Young-diagram inequalities for the SU(3) asymmetric sawtooth chain

For each n ∈ ℤ, the sites aₙ and bₙ have three states (colours), P swaps two sites, and

H = Σₙ [2 P(aₙ, bₙ) + P(bₙ, aₙ₊₁) + 4 P(aₙ, aₙ₊₁)].

Bound the ground-state energy per cell, e, in exact rationals.

Bounds and percentage ranges are rounded outwards (lower ends down, upper ends up), but values after ≈ are rounded to the nearest. The gap and percentages come from the printed bounds.

Averaged over n, let x = ⟨P(aₙ, bₙ)⟩, y = ⟨P(bₙ, aₙ₊₁)⟩ and z = ⟨P(aₙ, aₙ₊₁)⟩, so that e = 2x + y + 4z. A block here is two groups of sites, with one coupling inside each and one between them. The sum P(A) of all swaps in a group equals Σ(column − row) over the boxes of its Young diagram, which has at most three rows and is written by row lengths. The swaps across are P(A; B) = P(A ∪ B) − P(A) − P(B), and α⊗β → γ gives the diagrams of A, B and A ∪ B. A block's lowest level is a linear inequality on the means, and a linear program combines these.

Single bonds give x ≥ −1, y ≥ −1 and z ≥ −1, so e ≥ −2 − 1 − 4 = −7. Such blocks of three gain nothing in x, y and z alone.

Blocks of four sites:
- P(a₁, b₁, b₂; a₂) is least for [21]⊗[1] → [211], at −2 − 0 = −2, so x + y + z ≥ −2 (the last optimum had −3).
- P(a₁, b₂, a₃; a₂) is least for [21]⊗[1] → [211], at −2 − 0 = −2, so x + 2z ≥ −2 (was −3).
- P(a₁, b₁, a₃; a₂) is least for [21]⊗[1] → [211], at −2 − 0 = −2, so y + 2z ≥ −2 (was −3).
Then e = (2/3)(x + y + z) + (4/3)(x + 2z) + (1/3)(y + 2z) ≥ −4/3 − 8/3 − 2/3 = −14/3 ≈ −4.6667. An optimal point is x = −2/3, y = −2/3, z = −2/3.

Blocks of five sites:
- P(a₁, b₁, b₂, a₃; a₂) is least for [22]⊗[1] → [221], at −2 − 0 = −2, tied with [31]⊗[1] → [311], so x + y + 2z ≥ −2 (was −8/3).
Then e = (x + y + 2z) + (x + 2z) ≥ −2 − 2 = −4. An optimal point is x = 0, y = 0, z = −1. Such blocks of six gain nothing in x, y and z alone.

Bring in the uncoupled p = ⟨P(aₙ, bₙ₊₁)⟩ and q = ⟨P(aₙ, aₙ₊₂)⟩, which must cancel in the end:
- P(a₁, b₁, b₂, a₃, b₃; a₂) is least for [32]⊗[1] → [321], at 0 − 2 = −2, tied with [41]⊗[1] → [411], so x + y + 2z + p ≥ −2.
- 3P(a₁, b₂, a₃; a₂) − P(a₁, b₂, a₃) is least for [21]⊗[1] → [211], at 3(−2 − 0) − 0 = −6, tied with [3]⊗[1] → [31], so 3x − y + 6z − p − q ≥ −6.
- P(a₁, b₂, b₃, a₄; a₂, a₃) + P(a₂, a₃) is least for [22]⊗[2] → [222], at (−3 − 0 − 1) + 1 = −3, tied with [4]⊗[11] → [411], so 2x + y + 3z + p + 2q ≥ −3.
- 2P(a₁, a₃; a₂) − P(a₁, a₃) is least for [11]⊗[1] → [111], at 2(−3 + 1) − (−1) = −3, tied with [2]⊗[1] → [21], so 4z − q ≥ −3.
Then e = (x + y + 2z) + (3/32)(x + y + 2z + p) + (7/32)(3x − y + 6z − p − q) + (1/8)(2x + y + 3z + p + 2q) + (1/32)(4z − q) ≥ −2 − 3/16 − 21/16 − 3/8 − 3/32 = −127/32 ≈ −3.9688. An optimal point is x = −17/32, y = −1/32, z = −23/32, p = 0, q = 1/8.

All two-group blocks of up to six among seven consecutive sites (ordered a₁, b₁, a₂, …), with 12 unknowns, give e ≥ −681/175 ≈ −3.8914 from 7 inequalities, a separate certificate that is not printed. The uncoupled p and q were picked with hindsight, by trying subsets of the means in this program's certificate.

From above, take products of antisymmetrized blocks. A swap is −1 inside one, and between blocks its mean is the chance of equal colours. Periods of 1, 2, 3 and 4 cells were searched.
- Single sites, repeated every two cells: give colour 1 to a₁, colour 2 to b₁, b₂ and colour 3 to a₂. Then x = 0, y = 0 and z = 0, so e ≤ 0.
- Pairs, repeated every four cells: antisymmetrize a₁a₂ in colours {1, 2} and a₃a₄ in colours {1, 3}; give colour 2 to b₃, b₄ and colour 3 to b₁, b₂. Then x = 0, y = (2×0 + 2×1/2)/4 = 1/4 and z = (−2×1 + 2×1/4)/4 = −3/8, so e ≤ −5/4 = −1.25.
- Up to three sites, repeated every two cells: antisymmetrize a₁b₁a₂ in a singlet; give colour 1 to b₂. Then x = (−1 + 1/3)/2 = −1/3, y = (−1 + 1/3)/2 = −1/3 and z = (−1 + 1/3)/2 = −1/3, so e ≤ −7/3 ≈ −2.3333.

Numerically, weighted clusters of 9 sites certify e ≥ −3.459 (1 s), and a matrix-product state of bond dimension 32 certifies e ≤ −3.288 (5 s). The gap between the rational bounds −681/175 (from all two-group blocks) and −7/3 is 1.56, about 28% of the best upper bound's depth below the infinite-temperature energy of 7/3. By the numerical bounds, the rational lower bound's own error is 27 to 39% of that gap.

The matrix-product state has x = −0.568, y = −0.319, z = −0.458, p = 0.540 and q = 0.389 (uncertified). Its excess over −127/32, which includes its own error, is the sum of each inequality's slack times its multiplier:

inequality | slack | multiplier | product
x + y + 2z ≥ −2 | 0.197 | 1 | 0.197
x + y + 2z + p ≥ −2 | 0.737 | 3/32 | 0.069
3x − y + 6z − p − q ≥ −6 | 0.938 | 7/32 | 0.205
2x + y + 3z + p + 2q ≥ −3 | 1.489 | 1/8 | 0.186
4z − q ≥ −3 | 0.779 | 1/32 | 0.024

These products, from the rounded means, add up to 0.681.

With coupling J on the z bonds, e = 2x + y + Jz. Keep to coupled pairs. Other blocks then matter too:
- 2P(a₁, a₂; b₁) − P(a₁, a₂) is least for [11]⊗[1] → [111], at 2(−3 + 1) − (−1) = −3, tied with [2]⊗[1] → [21], so 2x + 2y − z ≥ −3.

J | optimal x, y, z | e ≥
0 to 2 | −1, −3/5, −1/5 | −13/5 − (1/5)J
2 to 4 | −1, 0, −1/2 | −2 − (1/2)J
4 to 8 | 0, 0, −1 | −J